Lowest level of an octomino with attractive walls

A · B C ·
D E F G H

In the union of these 8 unit squares, a particle has the energy ∫|∇ψ|² + ∮αψ², so that ∂ψ/∂n + αψ = 0 on the boundary. Here α = −1 on every wall. Bound the lowest eigenvalue λ, in the continuum. Where is the coarse lower bound's slack?

Bounds are rounded outwards (lower ones down, upper ones up). Gaps come from the printed bounds.

A constant ψ gives λ ≤ (−1×16)/8 = −2. Along a straight run of squares, the energy per unit probability is at least the lowest level of an interval with the same length and end coefficients.

direction | runs | length | α at the ends | level ≥
along x | A | 1 | −1, −1 | −2.383
along x | BC | 2 | −1, −1 | −1.440
along x | DEFGH | 5 | −1, −1 | −1.026
along y | AD, BF, CG | 2 | −1, −1 | −1.440
along y | E, H | 1 | −1, −1 | −2.383

No square's two runs are cheaper than A's, so slicing gives λ ≥ −3.823.

From above, try a piecewise bilinear ψ with these corner values:

19 20  1  1  1  ·
 9  5  1  0  1  2
11  4  2  1  1  2

Summed over A to H, ∫|∇ψ|² = (976 + 4 + 4 + 192 + 58 + 12 + 4 + 6)/6 = 628/3 and ∫ψ² = (6802 + 22 + 22 + 1986 + 352 + 42 + 22 + 84)/36 = 2333/9. The integral of ψ² is 956 where α = −1. So λ ≤ −6720/2333 ≤ −2.880.

Hersch's method gives each shared edge its own number p, and adds p∫ψ² over that edge to the energy on one side and −p∫ψ² on the other, which changes nothing in total. Each square then separates into intervals with these Robin coefficients at their ends (α at walls), and λ is at least the lowest square's level. The table gives each interval's two coefficients and its ground state, with rounded constants and coordinates measured within the square, and adds up the exact levels, each rounded down.

square | x ends: ground state | y ends: ground state | level ≥
A | (−1, −1): cosh(1.54x − 0.77) | (1, −1): exp(y) | −2.383 − 1.000 = −3.383
B | (−1, 0.4): cosh(1.11(1−x) + 0.38) | (−0.8, −1): cosh(1.46y − 0.62) | −1.228 − 2.125 = −3.353
C | (−0.4, −1): cosh(1.31x − 0.31) | (−0.3, −1): cosh(1.28y − 0.24) | −1.726 − 1.646 = −3.372
D | (−1, 1): exp(−x) | (−1, −1): cosh(1.54y − 0.77) | −1.000 − 2.383 = −3.383
E | (−1, 1.4): sinh(0.942(1−x) + 0.82) | (−1, −1): cosh(1.54y − 0.77) | −0.889 − 2.383 = −3.272
F | (−1.4, 0.7): cosh(1.45(1−x) + 0.52) | (−1, 0.8): cosh(1.03(1−y) + 1.0) | −2.116 − 1.067 = −3.183
G | (−0.7, −1): cosh(1.42x − 0.54) | (−1, 0.3): cosh(1.13(1−y) + 0.27) | −2.012 − 1.275 = −3.287
H | (1, −1): exp(x) | (−1, −1): cosh(1.54y − 0.77) | −1.000 − 2.383 = −3.383

Hence λ ≥ −3.383, set by A, D and H. Subdividing tightens this. Each row below uses the optimal p on its grid for the lower bound, and Rayleigh–Ritz with piecewise biquadratic functions for the upper one. Graded parts grow as 1:3:5:… from both ends.

parts per side | numbers p | functions | lower | upper | gap/(−upper) | time
1 | 8 | 49 | −3.380 | −3.331 | 1.5% | 8 ms
2 equal | 48 | 161 | −3.356 | −3.337 | 0.57% | 20 ms
4 graded | 224 | 577 | −3.3454 | −3.3402 | 0.16% | 40 ms
8 graded | 960 | 2177 | −3.3421 | −3.3407 | 0.042% | 0.1 s
16 graded | 3968 | 8449 | −3.34115 | −3.34080 | 0.010% | 0.5 s

With undivided squares, the best p makes all 8 levels equal, and their Lagrange multipliers act as probabilities. On the best trial state the 8 inequalities have a total slack of −3.34080 − (−3.380) ≈ 0.039. The shares, uncertified, are:

square | multiplier | trial probability | slack
A | 79.9% | 79.3% | 46.9%
D | 17.5% | 17.0% | 44.7%
E | 2.1% | 2.9% | 6.5%
F | 0.2% | 0.2% | 1.3%
the other four together | 0.3% | 0.6% | 0.6%